Chiral Rabi model with a Stark term: which of two sectors lies lower

A doublet (σz = ±1, σ₊ = σ₋† = |↑⟩⟨↓|) couples to untruncated oscillators a and b. In units of a's quantum,
H = a†a + b†b + 0.5σz + 0.25σz a†a + (aσ₊ + a†σ₋) + (b†σ₊ + bσ₋).
E₁ is the lowest energy among the states that H connects to |0,0,↑⟩ (no quanta in a, none in b), and E₂ the same for |0,1,↓⟩. Enclose E₂ − E₁.

Bounds are rounded outwards (lower ones down, upper ones up), and pivots are rounded down. Gaps come from the printed numbers.

First sector. bσ₋ annihilates |0,0,↑⟩, and a†σ₋ and b†σ₊ alternately generate |0,0,↑⟩, |1,0,↓⟩, |1,1,↑⟩, |2,1,↓⟩, |2,2,↑⟩, …. In this chain d(n) = ⟨n|H|n⟩ and β(n) = ⟨n−1|H|n⟩², counting sites from 0.
|j,j,↑⟩: d(2j) = j + j + 0.5 + 0.25j = 2.25j + 0.5, β(2j) = j.
|j+1,j,↓⟩: d(2j+1) = (j+1) + j − 0.5 − 0.25(j+1) = 1.75j + 0.25, β(2j+1) = j+1.
Thus d = 0.5, 0.25, 2.75, 2, 5, 3.75, 7.25, 5.5, … and β = 0, 1, 1, 2, 2, 3, 3, 4, ….

Second sector. aσ₊ annihilates |0,1,↓⟩, and b†σ₊ and a†σ₋ alternately generate |0,1,↓⟩, |0,2,↑⟩, |1,2,↓⟩, |1,3,↑⟩, |2,3,↓⟩, ….
|j,j+1,↓⟩: d(2j) = j + (j+1) − 0.5 − 0.25j = 1.75j + 0.5, β(2j) = j.
|j,j+2,↑⟩: d(2j+1) = j + (j+2) + 0.5 + 0.25j = 2.25j + 2.5, β(2j+1) = j+2.
Thus d = 0.5, 2.5, 2.25, 4.75, 4, 7, 5.75, 9.25, … and β = 0, 2, 1, 3, 2, 4, 3, 5, ….

In the first sector, ψ = (15, −20, 7, −4, 1) has Σψ² = 691 and Σdψ² = 112.5 + 100 + 134.75 + 32 + 5 = 384.25, and the links subtract 2(300√1 + 140√1 + 28√2 + 4√2) ≥ 970.5, so ⟨H⟩ ≤ (384.25 − 970.5)/691 ≤ −0.848. For any weight q > 0, a link can lower the energy by at most qψ(n)² + (β/q)ψ(n−1)², by a completed square. So H ≥ diag R, with R(n) = d(n) − q(n) − β(n+1)/q(n+1) and q(0) = 0. In the second sector, q(2j) = 1.25j and q(2j+1) = 1.25(j+2) give
R(2j) = 1.75j + 0.5 − 1.25j − 0.8 = 0.5j − 0.3,
R(2j+1) = 2.25j + 2.5 − 1.25(j+2) − 0.8 = j − 0.8.
Beyond site 3, R(n) ≥ R(4) = 0.7 ≥ x = −0.358, so there the pivots of H − x, eliminated inwards by p(n) = d(n) − x − β(n+1)/p(n+1), are at least q(n). From q(4) = 2.5, rounding down:
p(3): 5.108 − 2/2.5 → 4.308
p(2): 2.608 − 3/4.308 → 1.911
p(1): 2.858 − 1/1.911 → 2.334
p(0): 0.858 − 2/2.334 → 0.001
All are positive, so E₂ ≥ −0.358 > −0.848 ≥ E₁.

Conversely, for E₂, ψ = (10, −6, 3, −1) has Σψ² = 146 and Σdψ² = 50 + 90 + 20.25 + 4.75 = 165, and the links subtract 2(60√2 + 18√1 + 3√3) ≥ 216.09, so ⟨H⟩ ≤ (165 − 216.09)/146 ≤ −0.349. For E₁, q(2j) = 2j and q(2j+1) = j+1 give
R(2j) = 2.25j + 0.5 − 2j − 1 = 0.25j − 0.5,
R(2j+1) = 1.75j + 0.25 − (j+1) − 0.5 = 0.75j − 1.25.
Beyond site 4, R(n) ≥ R(5) = 0.25 ≥ x = −0.851, and from q(5) = 3:
p(4): 5.851 − 3/3 → 4.851
p(3): 2.851 − 2/4.851 → 2.438
p(2): 3.601 − 2/2.438 → 2.78
p(1): 1.101 − 1/2.78 → 0.741
p(0): 1.351 − 1/0.741 → 0.001
Hence 0.49 ≤ E₂ − E₁ ≤ −0.349 + 0.851 = 0.502.

With more digits, and the two gaps' sum relative to the splitting of about 0.495:
last site kept | E₁ | E₂ | both gaps/splitting | decided | time
1 | [−0.95, −0.63] | [−0.44, −0.23] | 1.1 | yes | 5 ms
2 | [−0.866, −0.800] | [−0.365, −0.321] | 0.22 | yes | 6 ms
3 | [−0.853, −0.841] | [−0.3571, −0.3500] | 0.039 | yes | 5 ms
4 | [−0.8503, −0.8485] | [−0.35462, −0.35365] | 0.0056 | yes | 6 ms
6 | [−0.849733, −0.849715] | [−0.3543170, −0.3543085] | 5.4e-5 | yes | 6 ms
So 0.495398 ≤ E₂ − E₁ ≤ 0.495425 from the last row, against 0.25 without the coupling. The last row's upper states have ⟨a†a⟩ ≈ 0.709, ⟨b†b⟩ ≈ 0.104 and ⟨σz⟩ ≈ −0.210, against ⟨a†a⟩ ≈ 0.0773, ⟨b†b⟩ ≈ 1.33 and ⟨σz⟩ ≈ −0.487 (uncertified).

With the couplings scaled by λ:
λ | E₂ − E₁
0.25 | [0.360, 0.361]
0.5 | [0.461, 0.462]
0.75 | [0.500, 0.501]
1 | [0.495, 0.496]
1.25 | [0.461, 0.462]
1.5 | [0.413, 0.414]
2 | [0.306, 0.307]